Bounds on the charge dispersion of a superconducting island with Josephson energy 5 cos 3φ − 30 cos 4φ

A superconducting island has H = 4(n − g)² + V in units of its charging energy e²/2C, with V = 5 cos 3φ − 30 cos 4φ. The phase φ has period 2π, and n = −i d/dφ counts Cooper pairs, with no cut-off. The offset charge is g. Bound the charge dispersion, Δ, which is the ground energy at g = ½ minus that at g = 0.

Bounds, including derived ones, are rounded outwards (lower ones down, upper ones up). The relative width of Δ's interval comes from the printed numbers.

Gauging g away makes ψ periodic at g = 0 and antiperiodic at g = ½. Let E₀ be the lowest periodic level, and E₊ and E₋ the lowest even and odd antiperiodic ones, so that Δ = min(E₊, E₋) − E₀. In z = cos φ, V = −240z⁴ + 20z³ + 240z² − 15z − 30. Each of these states has the sign of a known function G, so μₜ = ∫zᵗ Gψ dφ are moments of a positive measure (Handy and Bessis). Write (H − E)Gh = GR, with primes for d/dz. Then ∫GRψ = 0 for h = zᵗ is their recursion, and their Hankel minors are nonnegative.
For E₀, with G = 1 and μ₀ = 1:
  R = (4z² − 4)h″ + 4zh′ + (−240z⁴ + 20z³ + 240z² − 15z − 30 − E)h
  −240μₜ₊₄ + 20μₜ₊₃ + 240μₜ₊₂ − 15μₜ₊₁ + [2(2t² − 15) − E]μₜ − 4t(t − 1)μₜ₋₂ = 0
  μ₄ = (−30 − E − 15μ₁ + 240μ₂ + 20μ₃)/240
  μ₅ = (−30 − E − 327μ₁ − 12Eμ₁ + 60μ₂ + 2900μ₃)/2880
  μ₆ = (−5502 − 145E − 2487μ₁ − 12Eμ₁ + 32604μ₂ − 144Eμ₂ + 3620μ₃)/34560
  μ₂μ₄ − μ₃² = (−30μ₂ − Eμ₂ − 15μ₁μ₂ + 240μ₂² + 20μ₂μ₃ − 240μ₃²)/240 ≥ 0
For E₊, with G = cos(φ/2) and μ₀ = 1:
  R = (4z² − 4)h″ + (8z − 4)h′ + (−240z⁴ + 20z³ + 240z² − 15z − 29 − E)h
  −240μₜ₊₄ + 20μₜ₊₃ + 240μₜ₊₂ − 15μₜ₊₁ + [(4t² + 4t − 29) − E]μₜ − 4tμₜ₋₁ − 4t(t − 1)μₜ₋₂ = 0
  μ₄ = (−29 − E − 15μ₁ + 240μ₂ + 20μ₃)/240
  μ₅ = (−77 − E − 267μ₁ − 12Eμ₁ + 60μ₂ + 2900μ₃)/2880
  μ₆ = (−5405 − 145E − 3579μ₁ − 12Eμ₁ + 33900μ₂ − 144Eμ₂ + 3620μ₃)/34560
  μ₂μ₄ − μ₃² = (−29μ₂ − Eμ₂ − 15μ₁μ₂ + 240μ₂² + 20μ₂μ₃ − 240μ₃²)/240 ≥ 0
For E₋, with G = sin(φ/2) and μ₀ = 1:
  R = (4z² − 4)h″ + (8z + 4)h′ + (−240z⁴ + 20z³ + 240z² − 15z − 29 − E)h
  −240μₜ₊₄ + 20μₜ₊₃ + 240μₜ₊₂ − 15μₜ₊₁ + [(4t² + 4t − 29) − E]μₜ + 4tμₜ₋₁ − 4t(t − 1)μₜ₋₂ = 0
  μ₄ = (−29 − E − 15μ₁ + 240μ₂ + 20μ₃)/240
  μ₅ = (19 − E − 267μ₁ − 12Eμ₁ + 60μ₂ + 2900μ₃)/2880
  μ₆ = (−5309 − 145E − 1275μ₁ − 12Eμ₁ + 33900μ₂ − 144Eμ₂ + 3620μ₃)/34560
  μ₂μ₄ − μ₃² = (−29μ₂ − Eμ₂ − 15μ₁μ₂ + 240μ₂² + 20μ₂μ₃ − 240μ₃²)/240 ≥ 0

An h with R > 0 contradicts this, and so excludes E. For G = 1 and E = −5,
  h = −z⁸ + z⁷ + 1.4z⁶ − 0.7z⁵ − 1.8z⁴ + 0.4z³ + 1.06z² + 0.02z − 0.4
  h′ = −8z⁷ + 7z⁶ + 8.4z⁵ − 3.5z⁴ − 7.2z³ + 1.2z² + 2.12z + 0.02
  h″ = −56z⁶ + 42z⁵ + 42z⁴ − 14z³ − 21.6z² + 2.4z + 2.12
  R = 240z¹² − 260z¹¹ − 556z¹⁰ + 451z⁹ + 508z⁸ − 150z⁷ − 277.3z⁶ − 81.1z⁵ + 106.6z⁴ + 41.3z³ − 19.44z² − 4.02z + 1.52
R is positive for −1 < z < 1, with minimum 0.12 at z ≈ 0.769. Here h < 0, so the local energy E + R/h is below E, and E₀ < −5.
For G = sin(φ/2) and E = −9,
  h = z⁸ − 1.4z⁶ + 0.5z⁵ + 1.6z⁴ − 0.6z³ − 0.93z² + 0.27z + 0.405
  h′ = 8z⁷ − 8.4z⁵ + 2.5z⁴ + 6.4z³ − 1.8z² − 1.86z + 0.27
  h″ = 56z⁶ − 42z⁴ + 10z³ + 19.2z² − 3.6z − 1.86
  R = −240z¹² + 20z¹¹ + 576z¹⁰ − 163z⁹ − 442z⁸ + 349z⁷ + 156.5z⁶ − 235z⁵ − 32z⁴ + 55.65z³ + 5.43z² − 2.355z + 0.42
R is positive for −1 < z < 1, with minimum 0.031 at z ≈ −0.885. As h > 0 too, the local energy E + R/h exceeds E, and E₋ > −9 (Barta).
The table has the best bounds found as more moments are used, each with an exactly checked h. Diagonalization guides the search for E.

moments up to | E₀ | E₊ | E₋ | Δ | seconds
z⁴ | [−35.18, 33.92] | [−34.05, 34.90] | [−34.17, 34.88] | ≤ 70.1 | 0.1
z⁶ | [−32.46, 28.20] | [−27.78, 28.23] | [−29.48, 32.27] | ≤ 60.7 | 0.1
z⁸ | [−15.22, 0.07] | [−11.26, 5.79] | [−14.47, 1.93] | ≤ 17.2 | 0.2
z¹⁰ | [−14.13, 0.01] | [−9.69, 0] | [−12.57, 0.37] | ≤ 14.2 | 0.2
z¹² | [−9.04, −6.06] | [−5.81, −4.60] | [−8.63, −6.83] | ≤ 2.21 | 0.2
z¹⁶ | [−7.96, −7.82] | [−5.218, −5.176] | [−7.858, −7.787] | ≤ 0.173 | 0.2
z²⁰ | [−7.8947, −7.8917] | [−5.19739, −5.19665] | [−7.8239, −7.8224] | [0.0678, 0.0723] | 0.4
z²⁴ | [−7.893203, −7.893165] | [−5.1970238, −5.1970160] | [−7.823185, −7.823167] | [0.069980, 0.070036] | 0.5

The last interval for Δ has a width of 8.0×10⁻⁴ times its midpoint. At g = ½ the ground state is odd about φ = 0 in this gauge, and the first excitation energy lies in [2.6261432, 2.6261690].

The same method gives Δ as the capacitance is scaled, with V and the unit of energy kept. The factor 3 was not tried, as diagonalization gives too small a Δ there.

factor | Δ
0.5 | [1.13883, 1.13905]
1 | [0.069980, 0.070036]
2 | [0.000063743, 0.000063810]